Dicke model of 50 + 5 + 20 qubits with a diamagnetic term

Qubits with Pauli matrices X, Y, Z form groups of N = 50, 5 and 20, and Σₛ sums over group s. They couple to an untruncated mode through q = a + a† and yₛ = ΣₛXᵢ/√Nₛ. In units of a's quantum,
H = a†a + 0.25Σ₁Zᵢ + 0.5Σ₂Zᵢ + 2Σ₃Zᵢ + 0.1q² + 0.25qy₁ + 0.4qy₂ + 0.25qy₃.
Enclose the ground energy E over all spin sectors, and ⟨q²⟩.

Bounds and percentage ranges are rounded outwards (lower ends down, upper ends up), and product states' energies are rounded up. Gaps and percentage errors come from the printed numbers.

With |A|² = A†A, a†a = |a − a†|²/4 + q²/4 − 1/2, so the commuting coordinates x = (q, y₁, y₂, y₃) have the potential xᵀKx/4, with K = [1.4, 0.5, 0.8, 0.5; 0.5, 0, 0, 0; 0.8, 0, 0, 0; 0.5, 0, 0, 0]. The qubits' splittings are Δ = 0.5, 1, 4. If each group were an oscillator (Holstein–Primakoff), the squared frequencies would be the eigenvalues of diag(1, 0.5, 1, 4)(K + diag(0, 0.5, 1, 4)), so z⁴ − 18.65z³ + 42.635z² − 18.575z + 0.79 = 0 and z ≈ 0.0476, 0.510, 2.02, 16.1. The unrounded roots estimate E as (Σ√z − 6.5)/2 − 55 ≈ −55.0682. A product state with ⟨X⟩ = 0, 0, 0, and each mode in its best Gaussian state, gives E ≤ −54.9083. Ritz's method on 3822 permutation-symmetric states about it gives E ≤ −55.0572, a gain of C ≈ 0.149.

From below, subtract |A|²/4 for one operator A on each mode and each qubit, as if the ground state were a Gaussian in x.
For a: A = (a − a†) + 1.065q + 0.369y₁ + 0.422y₂ + 0.1y₃. Its commutator leaves (1.065 − 1)/2 = 0.0325.
For a qubit of group 1: A = −icY + 0.711(X − y₁/√50) + (0.259q + 0.596y₁ − 0.084y₂ − 0.006y₃)/√50. Its own X has the weight 0.711 + (0.596 − 0.711)/50 = 0.7087, so c = 0.5/0.7087 ≈ 0.70552 makes the commutator supply 0.25Z. In the sum over the group, Σ(X − y/√N)² = N − y² and its cross terms cancel, so the group costs 50(c² + 0.711²)/4 ≤ 12.541.
For a qubit of group 2: A = −icY + 1.039(X − y₂/√5) + (0.398q − 0.112y₁ + 0.945y₂ − 0.008y₃)/√5. Its own X has the weight 1.039 + (0.945 − 1.039)/5 = 1.0202, so c = 1/1.0202 ≈ 0.98020, and the cost is 5(c² + 1.039²)/4 ≤ 2.5504.
For a qubit of group 3: A = −icY + 2.001(X − y₃/√20) + (0.199q − 0.017y₁ − 0.017y₂ + 1.998y₃)/√20. Its own X has the weight 2.001 + (1.998 − 2.001)/20 = 2.00085, so c = 4/2.00085 ≈ 1.99915, and the cost is 20(c² + 2.001²)/4 ≤ 40.0031.
Let W's rows be the linear forms in x that end each A. What is left of K is
K + diag(0, 0.711², 1.039², 2.001²) − WᵀW = [0.000689, 0.00061, −0.000401, 0.000636; 0.00061, 0.001311, −0.000103, −0.000254; −0.000401, −0.000103, 0.001067, −0.001178; 0.000636, −0.000254, −0.001178, 0.001897].
That is positive semidefinite, with the nonzero pivots 6.9e-4, 7.7e-4, 7.5e-4, 5.5e-5, so E ≥ 0.0325 − 12.541 − 2.5504 − 40.0031 = −55.062.

With more digits, and with parts of W left out:
restriction | lower bound | gap/C | time
no x in the mode's A (adiabatic) | −55.501 | 3.0 | 10 ms
W diagonal | −56.206 | 7.7 | 10 ms
no q in the qubits' A | −55.171 | 0.76 | 10 ms
no y in the mode's A | −55.256 | 1.3 | 10 ms
no restriction | −55.0605 | 0.022 | 10 ms
The oscillator estimate is too low by 5.1% to 7.4% of C.

Re-optimized squares give H + 0.05q² ≥ −54.9939 and H − 0.01q² ≥ −55.076. Subtracting E ≤ −55.0572 and dividing shows 1.266 ≤ ⟨q²⟩ ≤ 1.88 in the ground state, where a's vacuum has 1.

With one thing changed, and C taken afresh in each row:
change | product state's ⟨X⟩ | its energy | oscillator estimate | E | gap/C
mode–qubit couplings × 0.25 | 0, 0, 0 | −54.9083920 | −54.9149668 | [−54.9149628, −54.9149603] | 3.8e-4
× 0.5 | 0, 0, 0 | −54.908392 | −54.936117 | [−54.936021, −54.935988] | 0.0012
× 0.75 | 0, 0, 0 | −54.90839 | −54.97793 | [−54.97716, −54.97687] | 0.0042
× 1.5 | 0.732, 0.939, 0.208 | −57.409 | unstable | [−57.582, −57.478] | 1.5
× 2 | 0.924, 0.987, 0.432 | −66.865 | unstable | [−66.990, −66.913] | 1.6
each N × 4 | 0, 0, 0 | −219.9083 | −220.0682 | [−220.0660, −220.0645] | 0.0096
each N × 20 | 0, 0, 0 | −1099.90839 | −1100.06820 | [−1100.06774, −1100.06734] | 0.0025